Temple's bound with a proved gap for a C₈H₈ non-Kekulé diradical with one pentagon in the Hubbard model

The molecule is C₈H₈, with the SMILES [CH2]C([CH2])=C1C=CC=C1. Its eight carbons, numbered in that order, have one π orbital each, and the eight bonds are 1–2–3, 4–5–6–7–8, 2–4 and 4–8. The Hamiltonian is H = −t Σ hᵢⱼ + U Σ nᵢ↑nᵢ↓, where hᵢⱼ = Σσ (c†ᵢσ cⱼσ + h.c.) hops along a bond. Here t = 1 and U = 0.5, so energies are in units of t.

With eight π electrons and total spin 0, this finite lattice model has 1,764 multiplets, with energies E₀ ≤ E₁ ≤ …. We bound E₀ from both sides, using only products of the Hamiltonian with vectors.

Bounds are rounded outwards: lower ones (including Temple's ρ) down, and upper ones (the mean energies) up. Differences and percentages come from the printed numbers.

Temple's inequality says that a state with mean energy m and variance σ² gives E₀ ≥ m − σ²/(ρ − m), provided that m < ρ ≤ E₁. It follows from ⟨(H − E₀)(H − ρ)⟩ ≥ 0. A Ritz value for E₁ is an upper bound, so it can't serve as ρ. But the repulsion is positive, so no level Eⱼ falls as U grows, and at U = 0 all are known. The Hückel levels are −2.2105, −1.5047, −0.6180, −0.5043, 0, 1.1554, 1.6180 and 2.0641. Listing their occupations from the lowest up, the free singlets begin:

level | occupations | energy
E₀ | 2222 | −9.6750
E₁ | 22211 | −9.1707
E₂ | 22121 | −9.0570
E₃ | 22202 | −8.6664
E₄ | 22112 | −8.5527
E₅ | 22022 | −8.4390
E₆ | 21221 | −8.1703

The free E₁ gives ρ = −9.171, but at U = 0.5 the best trial state has m = −8.634612, which is above it. So start from E₆ ≥ −8.171 and raise U in steps, with the start and the steps planned from the numerical low spectrum up to the final U. Eⱼ ≥ x means that at most j levels lie below x, so finding i of them in a window under x leaves at most j − i below the window, there and at all larger U. Residuals verify each value to 10⁻⁴ (0.01 s in all, without the planning).

U | known | eigenvalues found below that | conclusion
0.1 | E₆ ≥ −8.171 | −8.2106 | E₅ ≥ −8.211
0.15 | E₅ ≥ −8.211 | −8.2351 | E₄ ≥ −8.236
0.2 | E₄ ≥ −8.236 | −8.2506 | E₃ ≥ −8.251
0.45 | E₃ ≥ −8.251 | −8.2682, −8.3113 | E₁ ≥ −8.312

So ρ = −8.312 is valid at U = 0.5, whereas such a chain from E₄ or E₅ is estimated to end near −8.69 or −8.59. The trial states are Lanczos vectors grown from the free ground singlet, which has Σ⟨nᵢ↑nᵢ↓⟩ = 2×0.0718 + 0.2466 + 0.3464 + 2×0.3556 + 2×0.3519 = 2.1516, and so m ≈ −9.6750 + 0.5×2.1516. The tridiagonal matrix begins with −8.60, −3.23, −3.71, −1.56, 0.23 on its diagonal and 0.39, 1.81, 2.83, 3.81 beside it. Lehmann's bound is Temple's for the vector of the same Krylov space that makes it highest. Widths are shares of the 0.0356 that m gains in all.

Lanczos steps | m ≥ E₀ | σ² | ρ − m | Temple | width | Lehmann | width
0 | −8.599 | 0.156 | 0.287 | −9.15 | 1548% | −9.15 | 1548%
1 | −8.6280 | 0.0173 | 0.3160 | −8.683 | 154% | −8.678 | 140%
2 | −8.632 | 0.00743 | 0.320 | −8.656 | 67% | −8.648 | 45%
3 | −8.6335 | 0.00395 | 0.3215 | −8.646 | 35% | −8.6401 | 19%
4 | −8.6341 | 0.00146 | 0.3221 | −8.6387 | 13% | −8.6368 | 7.6%
6 | −8.63451 | 0.000384 | 0.32251 | −8.6358 | 3.6% | −8.63510 | 1.7%
8 | −8.634601 | 0.000050 | 0.322601 | −8.63476 | 0.45% | −8.634696 | 0.27%
10 | −8.634612 | 0.0000055 | 0.322612 | −8.634630 | 0.051% | −8.634624 | 0.034%

Taking E₀ ≈ −8.634612, after one step the upper bound is off by 0.0066 and Temple's by 0.048. The inequality allows the admixed states to sit at ρ, 0.323 above E₀, while their typical excitation energy σ²/(m − E₀) is 0.0173/0.0066 ≈ 2.6. The numerical E₁ ≈ −8.220 in place of ρ would narrow Temple's last bracket by a factor of 1.29. Temple's last bound is −8.634630, and Lehmann's best gives −8.634624 ≤ E₀ ≤ −8.634612. This singlet is nondegenerate, with the next at least 0.322612 higher.